Local energies of the spin-1 compass trimerized chain with a field along z

Each cell n ∈ ℤ has spins aₙ, bₙ and cₙ of length 1 (ħ = 1), and

H = Σₙ [aˣₙbˣₙ + bˣₙcˣₙ + 2 cᶻₙaᶻₙ₊₁ − 0.5 (aᶻₙ + bᶻₙ + cᶻₙ)].

Bound the ground-state energy per cell, e, by Barta's inequality with Jastrow functions.

Bounds are rounded outwards (lower ones down, upper ones and ⟨H⟩ up). Gaps come from the printed bounds.

Turning every bₙ by π about z leaves no positive off-diagonal element. The ground state is then nonnegative, so for any ψ > 0, e is an average of the local energy Hψ/ψ per cell over configurations, and at least its minimum. For spins of length s and z component m, put ψ = φ Π √binomial(2s, s + m). A step from m to m ± 1 then contributes s ∓ m in place of a square root. A pattern lists the sites in the order a₁, b₁, c₁, a₂, … and repeats. In patterns, +, 0 and − are m = 1, 0 and −1.

For φ = 1 the local energy is −1.5 on +++, −3 on ++0, −4.5 on ++−, −1 on +0+, −4 on +0− and −3.5 on +−−, and a search of all patterns finds nothing lower than −4.5.

For φ = Πₙ u^(bᶻₙ) v^((aᶻₙ)² + (cᶻₙ)²) w^((bᶻₙ)²), lowering aᶻₙ and lowering bᶻₙ multiplies φ by u⁻¹ v^(−2aᶻₙ + 1) w^(−2bᶻₙ + 1); lowering aᶻₙ and raising bᶻₙ, by u v^(−2aᶻₙ + 1) w^(2bᶻₙ + 1); lowering bᶻₙ and lowering cᶻₙ, by u⁻¹ v^(−2cᶻₙ + 1) w^(−2bᶻₙ + 1); lowering bᶻₙ and raising cᶻₙ, by u⁻¹ v^(2cᶻₙ + 1) w^(−2bᶻₙ + 1) (with the values before the move).

pattern | local energy | at u = 13/10, v = 14/9, w = 16/15
+++ | 0.5 − 2u⁻¹v⁻¹w⁻¹ | −0.4272
++0 | −1 − u⁻¹v⁻¹w⁻¹ − u⁻¹vw⁻¹ | −2.5854
++− | −2.5 − 2u⁻¹v⁻¹w⁻¹ | −3.4272
+0+ | 1 − u⁻¹v⁻¹w − uv⁻¹w | −0.4189
+0− | −2 − u⁻¹v⁻¹w − uv⁻¹w | −3.4189
000 | −u⁻¹vw − uvw | −3.4334
0−0 | 0.5 − 2uvw⁻¹ | −3.2917

Each piece of the local energy depends on at most two consecutive spins, so a configuration is a path through overlapping words, and the lowest is a cycle. The table shows a few, including the lowest from a search of them all, the pattern 000, so e ≥ −3.4334.

For φ = Πₙ u^(aᶻₙ + cᶻₙ) v^(bᶻₙ) w^((aᶻₙ)² + (cᶻₙ)²) t^(cᶻₙaᶻₙ₊₁), lowering aᶻₙ and lowering bᶻₙ multiplies φ by u⁻¹ v⁻¹ w^(−2aᶻₙ + 1) t^(−cᶻₙ₋₁); lowering aᶻₙ and raising bᶻₙ, by u⁻¹ v w^(−2aᶻₙ + 1) t^(−cᶻₙ₋₁); lowering bᶻₙ and lowering cᶻₙ, by u⁻¹ v⁻¹ w^(−2cᶻₙ + 1) t^(−aᶻₙ₊₁); lowering bᶻₙ and raising cᶻₙ, by u v⁻¹ w^(2cᶻₙ + 1) t^(aᶻₙ₊₁).

pattern | local energy | at u = 5/4, v = 5/4, w = 5/4, t = 2/5
+++ | 0.5 − 2u⁻¹v⁻¹w⁻¹t⁻¹ | −2.0600
++0 | −1 − u⁻¹v⁻¹w⁻¹ − 0.5(u⁻¹v⁻¹wt⁻¹ + uv⁻¹wt) | −2.7620
++− | −2.5 − u⁻¹v⁻¹w⁻¹t − uv⁻¹w⁻¹t | −3.0248
+0+ | 1 − u⁻¹v⁻¹w⁻¹t⁻¹ − u⁻¹vw⁻¹t⁻¹ | −2.2800
+00 | −0.5 − 0.5(u⁻¹v⁻¹w⁻¹ + u⁻¹vw⁻¹) − 0.25(u⁻¹v⁻¹wt⁻¹ + u⁻¹vwt⁻¹ + uv⁻¹wt + uvwt) | −2.7576
000 | −0.5(u⁻¹v⁻¹w + u⁻¹vw + uv⁻¹w + uvw) | −2.6266
0−− | 1 − 0.5(u⁻¹vwt + uvwt⁻¹) − uvw⁻¹ | −2.9414
0−0−0− | 0.75 − 0.5(u⁻¹vwt + uv⁻¹w⁻¹ + uvw⁻¹ + uvwt⁻¹) | −2.9664

With words of three spins, the search finds no cycle below the pattern ++−, so e ≥ −3.0248.

A matrix-product state of bond dimension 16 gives e ≤ −2.82829. Each row below optimizes one factor for every product of z components of its type. Distances count places in the order above. The factors printed above were simplified, so a row of the same type can do better. A gap is the distance to −2.82829 as a fraction of |e| ≈ 2.82829.

products | factors | e ≥ | gap | some lowest patterns | ⟨H⟩ in ψ | time
one site | 6 | −3.416 | 21% | ++−, +0−, 000 | −1.884 | 0.02 s
pairs, distance ≤ 1 | 9 | −2.964 | 4.8% | ++−, +00, 00+ | −2.727 | 0.06 s
pairs, distance ≤ 2 | 12 | −2.963 | 4.8% | ++−, 000, 00− | −2.727 | 0.08 s
pairs, distance ≤ 3 | 15 | −2.945 | 4.1% | ++−, +00, 00+ | −2.717 | 0.6 s
degree ≤ 4, distance ≤ 1 | 18 | −2.912 | 3.0% | ++−, +00, 0+0 | −2.746 | 0.1 s

So local energies and that state give −2.912 ≤ e ≤ −2.82829. The lower bound comes from the optimized factors of the row “degree ≤ 4, distance ≤ 1”, by a separate certificate that is not printed. For comparison, locally translation-invariant density matrices on five spins give e ≥ −2.82921 (0.4 s), a gap of 0.00092, which is 91 times narrower than the 0.08371 of local energies. Altogether, with those density matrices, −2.82921 ≤ e ≤ −2.82829.